Classical Heisenberg spins on the fcc lattice, with J₁, J₂ and J₄

The infinite fcc lattice consists of the integer points (x, y, z) with x + y + z even, with metric R² = x² + y² + z². Each site has a classical unit vector S in three dimensions, and H = Σ J Sᵢ·Sⱼ, counting each pair once, with couplings labelled by symmetry class.

class | R² | example | pairs per site
1 | 2 | (0,0,0) to (1,1,0) | 6
2 | 4 | (0,0,0) to (2,0,0) | 3
4 | 8 | (0,0,0) to (2,2,0) | 6

Bound the ground-state energy per site, E₀, for (J₁, J₂, J₄) = (6, 6, 1), (−12, 7, 5), (10, −5, 2) and (10, 2, −1).

Decimal bounds are rounded outwards (lower ones down, upper ones up). The field that saturates the spins is rounded up, and gaps come from the printed bounds.

The Luttinger–Tisza method relaxes |S| = 1 on every site to ⟨|S|²⟩ = 1 on average. The energy is then a quadratic form in Fourier modes, so E₀ ≥ min λ(k), where λ is Λ = ½ Σ J e^(ik·r), summed over the separations r. Here k·r = ux + vy + wz.
Λ = 2J₁(cos u cos v + cos u cos w + cos v cos w) + J₂(cos 2u + cos 2v + cos 2w) + 2J₄(cos 2u cos 2v + cos 2u cos 2w + cos 2v cos 2w)

Symmetric points of the zone give:
k₁ = (0°, 0°, 0°): 6J₁ + 3J₂ + 6J₄
k₂ = (180°, 0°, 0°): 3J₂ + 6J₄ − 2J₁
k₃ = (180°, 90°, 0°): J₂ − 2J₁ − 2J₄
k₄ = (90°, 90°, 90°): 6J₄ − 3J₂

For (6, 6, 1), in terms of each class's mean C = ⟨Sᵢ·Sⱼ⟩, the energy per site is E = 36C₁ + 18C₂ + 6C₄ ≥ −60. A squared sum of the spins a, b, c, … of a cluster is never negative, and averaging it over the cluster's symmetry images constrains these means. Brackets give the classes of its pairs. Elaborate squares can do better than simple ones, but are listed only where they match the best bound from λ.
On the regular octahedron a (1,0,−1), b (1,−1,0), c (0,0,0), d (2,0,0), e (1,1,0), f (1,0,1) [ab, ac, ad, ae, bc, bd, bf, ce, cf, de, df, ef in class 1; af, be, cd in 2], ⟨|a + b + c + d + e + f|²⟩ = 6 + 24C₁ + 6C₂, so L₁ = 1 + 4C₁ + C₂ ≥ 0.
On the centred square a (0,0,0), b (2,0,0), c (1,1,0), d (0,2,0), e (2,2,0) [ac, bc, cd, ce in 1; ab, ad, be, de in 2; ae, bd in 4], L₂ = ⟨|a + b + c + d + e|²⟩ = 5 + 8C₁ + 8C₂ + 4C₄ ≥ 0. So E + 27/2 = 6L₁ + (3/2)L₂ ≥ 0.
In floating point, λ = 60, 12, −8, −12 at the symmetric points. The least found is −12.5320, at k = (106°, 106°, 50.7°). A grid of N steps along each reciprocal period misses at most B(2π/N)²/8, where B sums bounds on Λ's second derivatives in those phases. With B = 144, the grids N = 8, 64, 8192 (refined only where needed, in interval arithmetic) have the least λ = −12, −12.5252, −12.53196, and so prove E₀ ≥ −23.2, −12.70, −12.5320, in 2 s.
Coplanar spins at azimuth k·r on the site at r, with k = (106°, 106°, 50.7°), all at polar angle 90° (as whenever none is given), have C = (−0.091064, −0.631251, 0.351477) and E ≤ −12.5319. So −12.5320 ≤ E₀ ≤ −12.5319. Relative to the size of the upper bound, the gaps were 379% (bonds), 7.7% (squares) and 0.00080% (Luttinger–Tisza, all from the grid and rounding). The lower bound used only ⟨|S|²⟩ = 1, so it holds for every mode. The uniform mode has eigenvalue 60, so at magnetization M, E ≥ −12.5320 + 72.532M², and a field h ≥ 145.07, which adds −hM, saturates the spins.

For (−12, 7, 5), E = −72C₁ + 21C₂ + 30C₄ ≥ −123.
On the square a (0,0,0), b (2,0,0), c (0,2,0), d (2,2,0) [ab, ac, bd, cd in 2; ad, bc in 4], ⟨|b + c − a − d|²⟩ = 4 − 8C₂ + 4C₄, so L₃ = 1 − 2C₂ + C₄ ≥ 0.
On the sites of L₂, ⟨|a + b − 2c + d + e|²⟩ = 8 − 16C₁ + 8C₂ + 4C₄, so L₄ = 2 − 4C₁ + 2C₂ + C₄ ≥ 0.
On a (0,0,0), b (1,1,0), c (2,2,0), d (1,0,1), e (0,1,1), f (2,0,2) [ab, ad, ae, bc, bd, be, de, df in 1; bf, cd, ce, ef in a further class 3, with R² = 6; ac, af, cf in 4], ⟨|a − b + c − d + e + f|²⟩ = 6 − 8C₁ + 6C₄, so L₅ = 3 − 4C₁ + 3C₄ ≥ 0. So E + 87/2 = 3L₃ + (27/2)L₄ + (9/2)L₅ ≥ 0.
Here λ = −21, 75, 21, 9 at the symmetric points. A numerical search suggests the line k = (q, q, 0). Along it, with t = cos q, λ = 40t⁴ + 4t² − 48t − 17, which is least at t = 0.6445. The least found is −39.3728, at k = (49.9°, 49.9°, 0°). With B = 351, the grids N = 8, 64, 8192 have the least λ = −38.9411, −39.3623, −39.3728, and so prove E₀ ≥ −66.1, −39.79, −39.3729, in 0.5 s.
Coplanar spins with k = (49.9°, 49.9°, 0°) have C = (0.567714, 0.219860, −0.103816) and E ≤ −39.3728. So −39.3729 ≤ E₀ ≤ −39.3728. The gaps were 212% (bonds), 10% (squares) and 0.00025% (Luttinger–Tisza, all from the grid and rounding).

For (10, −5, 2), E = 60C₁ − 15C₂ + 12C₄ ≥ −87.
On the regular tetrahedron a (0,0,0), b (1,1,0), c (1,0,1), d (0,1,1) [all pairs in class 1], ⟨|a + b + c + d|²⟩ = 4 + 12C₁, so L₆ = 1 + 3C₁ ≥ 0.
On the regular tetrahedron a (0,0,0), b (2,2,0), c (2,0,2), d (0,2,2) [all pairs in class 4], ⟨|a + b + c + d|²⟩ = 4 + 12C₄, so L₇ = 1 + 3C₄ ≥ 0. So E + 29 = (15/2)L₃ + 20L₆ + (3/2)L₇ ≥ 0.
Here λ = 57, −23, −29, 27 at the symmetric points. The least found is −29, at k₃.
Coplanar spins with k = (180°, 90°, 0°) have C = (−1/3, 1/3, −1/3) and E = −29. So E₀ = −29. The gaps were 200% (bonds) and 0 (squares).

For (10, 2, −1), E = 60C₁ + 6C₂ − 6C₄ ≥ −72.
On the octahedron a (1,0,−1), b (0,1,−1), c (0,0,0), d (2,2,0), e (2,1,1), f (1,2,1) [ab, ac, bc, de, df, ef in 1; ad, ae, bd, bf, ce, cf in 3; af, be, cd in 4], ⟨|a + b + c − d − e − f|²⟩ = 6 + 12C₁ − 6C₄ − 12C₃, so 1 + 2C₁ − C₄ − 2C₃ ≥ 0. On a (1,−1,0), b (0,0,0), c (2,0,0), d (1,1,0), e (0,−1,1), f (1,0,1), g (0,1,1) [ab, ac, ae, af, bd, be, bf, bg, cd, cf, df, dg, ef, fg in 1; ad, bc, eg in 2; ag, ce, cg, de in 3], ⟨|a + b + c + d + e + 2f + g|²⟩ = 10 + 40C₁ + 6C₂ + 8C₃, so 5 + 20C₁ + 3C₂ + 4C₃ ≥ 0. Adding these two with weights 2 and 1 cancels C₃ and leaves L₈ = 7 + 24C₁ + 3C₂ − 2C₄ ≥ 0. So E + 20 = 4L₆ + 2L₈ + 2(1 − C₄) ≥ 0.
Here λ = 60, −20, −16, −12 at the symmetric points. The least found is −20, at k₂.
Collinear spins with k = (180°, 0°, 0°) have C = (−1/3, 1, 1) and E = −20. So E₀ = −20. The gaps were 260% (bonds) and 0 (squares).